Casimir bounds for a Heisenberg magnet on a graph of ten sites and 18 bonds

Site i has spin sᵢ and spin vector Sᵢ (ħ = 1). Enclose the lowest eigenvalue E₀ of
  (a) H = S₁·S₂ + S₁·S₃ + S₂·S₄ + 2S₃·S₅ + 2S₃·S₆ + 4S₃·S₇ + 4S₃·S₈ + 2S₄·S₅ + 2S₄·S₆ + 4S₄·S₇ + 4S₄·S₈ + 2S₅·S₇ + 2S₅·S₈ + 2S₆·S₇ + 2S₆·S₈ + S₇·S₉ + S₈·S₁₀ + S₉·S₁₀, with spin 1/2 on sites 1, 2, 5, 6, 9 and 10; 1 on sites 3, 4, 7 and 8
  (b) H = 4S₁·S₂ + 4S₁·S₃ + 4S₂·S₄ + 4S₃·S₅ + 4S₃·S₆ + S₃·S₇ + S₃·S₈ + 4S₄·S₅ + 4S₄·S₆ + S₄·S₇ + S₄·S₈ + 4S₅·S₇ + 4S₅·S₈ + 4S₆·S₇ + 4S₆·S₈ + 4S₇·S₉ + 4S₈·S₁₀ + 4S₉·S₁₀, with spin 3/2 on sites 1, 2, 5, 6, 9 and 10; 1/2 on sites 3, 4, 7 and 8
  (c) H = S₁·S₂ + 2S₁·S₃ + 2S₂·S₄ + 2S₃·S₅ + 2S₃·S₆ + S₃·S₇ + S₃·S₈ + 2S₄·S₅ + 2S₄·S₆ + S₄·S₇ + S₄·S₈ + 2S₅·S₇ + 2S₅·S₈ + 2S₆·S₇ + 2S₆·S₈ + 2S₇·S₉ + 2S₈·S₁₀ + S₉·S₁₀, with spin 5/2 on sites 1, 2, 9 and 10; 1/2 on sites 3, 4, 5, 6, 7 and 8

(a) Giving each term its own lowest eigenvalue, E₀ ≥ −107/2. Larger blocks can do better, and the addition of angular momenta solves some of them.

If the spins of two groups of sites add up to p ≥ q, the scalar product of their spin vectors is at least −q(p + 1). Allowing stars (a site with some of its neighbours), write H as the sum of the left sides in
  S₁·S₂ ≥ −(1/2)·(3/2) = −3/4
  S₉·S₁₀ ≥ −3/4
  S₃·(S₅ + S₆ + S₇ + S₈) ≥ −1·4 = −4
  S₃·(S₁ + S₅ + S₆ + S₇ + S₈) ≥ −1·(9/2) = −9/2
  S₄·(S₅ + S₆ + S₇ + S₈) ≥ −4
  S₄·(S₂ + S₅ + S₆ + S₇ + S₈) ≥ −9/2
  S₇·(S₃ + S₄ + S₅ + S₆) ≥ −4
  S₇·(S₃ + S₄ + S₅ + S₆ + S₉) ≥ −9/2
  S₈·(S₃ + S₄ + S₅ + S₆) ≥ −4
  S₈·(S₃ + S₄ + S₅ + S₆ + S₁₀) ≥ −9/2
The shared terms add up: 1 + 1 = 2 for S₃·S₅, S₃·S₆, S₄·S₅, S₄·S₆, S₅·S₇, S₆·S₇, S₅·S₈, S₆·S₈; 1 + 1 + 1 + 1 = 4 for S₃·S₇, S₃·S₈, S₄·S₇, S₄·S₈. So E₀ ≥ −71/2 = −35.5.

Over all pairs of a group with total spin S, Σ Sᵢ·Sⱼ = [S(S+1) − Σ sᵢ(sᵢ+1)]/2. Allowing fully connected groups, write H as the sum of the left sides in
  S₁·S₂ ≥ −3/4
  S₉·S₁₀ ≥ −3/4
  S₃·(S₁ + S₇ + S₈) ≥ −1·(7/2) = −7/2
  S₄·(S₂ + S₇ + S₈) ≥ −7/2
  S₇·(S₃ + S₄ + S₉) ≥ −7/2
  S₈·(S₃ + S₄ + S₁₀) ≥ −7/2
  2[S₃·S₅ + S₃·S₈ + S₅·S₈] ≥ 2(3/4 − 2·2 − 3/4)/2 = −4
  2[S₃·S₆ + S₃·S₇ + S₆·S₇] ≥ −4
  2[S₄·S₅ + S₄·S₇ + S₅·S₇] ≥ −4
  2[S₄·S₆ + S₄·S₈ + S₆·S₈] ≥ −4
Here 1 + 1 + 2 = 4 for S₃·S₇, S₃·S₈, S₄·S₇, S₄·S₈. So E₀ ≥ −63/2 = −31.5. Allowing bipartite blocks (two groups with every bond between them) gains nothing.

For an upper bound, take the state with
  S₃ + S₄ (spin 2) and S₇ + S₈ (spin 2) coupled to spin 0, with scalar product −6
  the singlets S₁·S₂ = S₉·S₁₀ = −3/4
  S₅ᶻ = S₆ᶻ = 1/2
In a group of sites at its largest spin p, Sᵢ acts as sᵢ/p times the group's spin, and an inner bond gives sᵢsⱼ. A bond between separate factors of the state gives ⟨Sᵢᶻ⟩⟨Sⱼᶻ⟩. This gives ⟨H⟩ = −3/4 + 4·(−3/2) + 4·(−3/2) + 4·(−3/2) + 4·(−3/2) − 3/4 = −51/2 = −25.5.

Hence −31.5 ≤ E₀ ≤ −25.5, a gap of 24% of the trial energy's depth below the spectrum's mean (at 0). Numerically (uncertified) E₀ ≈ −25.5812, so the lower bound has 99% of the slack.

(b) Term by term, E₀ ≥ −93.

Allowing stars, write H as the sum of the left sides in
  4S₁·S₂ ≥ −4·(3/2)·(5/2) = −15
  4S₉·S₁₀ ≥ −15
  4S₃·(S₁ + S₅ + S₆) ≥ −4·(1/2)·(11/2) = −11
  4S₄·(S₂ + S₅ + S₆) ≥ −11
  3S₇·(S₅ + S₆ + S₉) ≥ −3·(1/2)·(11/2) = −33/4
  S₇·(S₃ + S₄ + S₅ + S₆ + S₉) ≥ −(1/2)·(13/2) = −13/4
  3S₈·(S₅ + S₆ + S₁₀) ≥ −33/4
  S₈·(S₃ + S₄ + S₅ + S₆ + S₁₀) ≥ −13/4
Here 3 + 1 = 4 for S₅·S₇, S₆·S₇, S₇·S₉, S₅·S₈, S₆·S₈, S₈·S₁₀. So E₀ ≥ −75. Allowing fully connected groups gains nothing. Allowing bipartite blocks gains nothing.

For an upper bound, take the state with
  S₃ + S₄ + S₇ + S₈ (spin 2) and S₅ + S₆ (spin 3) coupled to spin 1 up, with scalar product −8 and ⟨S₃ᶻ⟩ = ⟨S₄ᶻ⟩ = ⟨S₇ᶻ⟩ = ⟨S₈ᶻ⟩ = −1/4, ⟨S₅ᶻ⟩ = ⟨S₆ᶻ⟩ = 1
  the singlets S₁·S₂ = S₉·S₁₀ = −15/4
The moments follow from a rule: if spins p and q are coupled to total spin S with Sᶻ = S, the first has the mean z component [S(S+1) + p(p+1) − q(q+1)]/(2S + 2). This gives ⟨H⟩ = 4·(−15/4) + 4·(−1) + 4·(−1) + 1/4 + 1/4 + 4·(−1) + 4·(−1) + 1/4 + 1/4 + 4·(−1) + 4·(−1) + 4·(−1) + 4·(−1) + 4·(−15/4) = −61.

Hence −75 ≤ E₀ ≤ −61, a gap of 23% of the trial energy's depth below the spectrum's mean (at 0).

(c) Term by term, E₀ ≥ −93/2.

Allowing stars, write H as the sum of the left sides in
  (1/2)S₁·(S₂ + S₃) ≥ −(1/2)·(5/2)·4 = −5
  (1/2)S₂·(S₁ + S₄) ≥ −5
  (1/2)S₃·(S₁ + S₅ + S₆) ≥ −(1/2)·(1/2)·(9/2) = −9/8
  S₃·(S₁ + S₅ + S₆ + S₇ + S₈) ≥ −(1/2)·(11/2) = −11/4
  (1/2)S₄·(S₂ + S₅ + S₆) ≥ −9/8
  S₄·(S₂ + S₅ + S₆ + S₇ + S₈) ≥ −11/4
  (1/2)S₅·(S₃ + S₄ + S₇ + S₈) ≥ −(1/2)·(1/2)·3 = −3/4
  (1/2)S₆·(S₃ + S₄ + S₇ + S₈) ≥ −3/4
  (3/2)S₇·(S₅ + S₆ + S₉) ≥ −(3/2)·(1/2)·(9/2) = −27/8
  (3/2)S₈·(S₅ + S₆ + S₁₀) ≥ −27/8
  (1/2)S₉·(S₇ + S₁₀) ≥ −5
  (1/2)S₁₀·(S₈ + S₉) ≥ −5
Here 1/2 + 1/2 = 1 for S₁·S₂, S₉·S₁₀; 1/2 + 1/2 + 1 = 2 for S₁·S₃, S₂·S₄; 1/2 + 1 + 1/2 = 2 for S₃·S₅, S₃·S₆, S₄·S₅, S₄·S₆; 1/2 + 3/2 = 2 for S₅·S₇, S₅·S₈, S₆·S₇, S₆·S₈; 3/2 + 1/2 = 2 for S₇·S₉, S₈·S₁₀. So E₀ ≥ −36.

Allowing fully connected groups, write H as the sum of the left sides in
  S₁·(S₂ + S₃) ≥ −(5/2)·4 = −10
  S₃·(S₁ + S₅ + S₆) ≥ −(1/2)·(9/2) = −9/4
  S₄·(S₂ + S₅ + S₆) ≥ −9/4
  S₄·(S₂ + S₅ + S₆ + S₇ + S₈) ≥ −11/4
  (3/2)S₇·(S₅ + S₆ + S₉) ≥ −27/8
  (3/2)S₈·(S₅ + S₆ + S₁₀) ≥ −27/8
  (1/2)S₉·(S₇ + S₁₀) ≥ −5
  (1/2)S₁₀·(S₈ + S₉) ≥ −5
  (1/2)[S₃·S₅ + S₃·S₇ + S₅·S₇] ≥ (1/2)(3/4 − 3·(3/4))/2 = −3/8
  (1/2)[S₃·S₅ + S₃·S₈ + S₅·S₈] ≥ −3/8
  (1/2)[S₃·S₆ + S₃·S₇ + S₆·S₇] ≥ −3/8
  (1/2)[S₃·S₆ + S₃·S₈ + S₆·S₈] ≥ −3/8
Here 1 + 1 = 2 for S₁·S₃, S₂·S₄, S₄·S₅, S₄·S₆; 1 + 1/2 + 1/2 = 2 for S₃·S₅, S₃·S₆; 3/2 + 1/2 = 2 for S₅·S₇, S₆·S₇, S₇·S₉, S₅·S₈, S₆·S₈, S₈·S₁₀; 1/2 + 1/2 = 1 for S₉·S₁₀, S₃·S₇, S₃·S₈. So E₀ ≥ −71/2 = −35.5. Allowing bipartite blocks gains nothing.

For an upper bound, take the state with
  S₂ + S₃ (spin 3) and S₁ + S₄ (spin 3) coupled to spin 0, with scalar product −12
  S₈ + S₉ (spin 3) and S₇ + S₁₀ (spin 3) coupled to spin 0, with scalar product −12
  S₅ᶻ = S₆ᶻ = 1/2
This gives ⟨H⟩ = −25/3 + 2·(−5/3) + 2·(−5/3) + 2·(−5/3) + 2·(−5/3) − 25/3 = −30.

Hence −35.5 ≤ E₀ ≤ −30, a gap of 18% of the trial energy's depth below the spectrum's mean (at 0).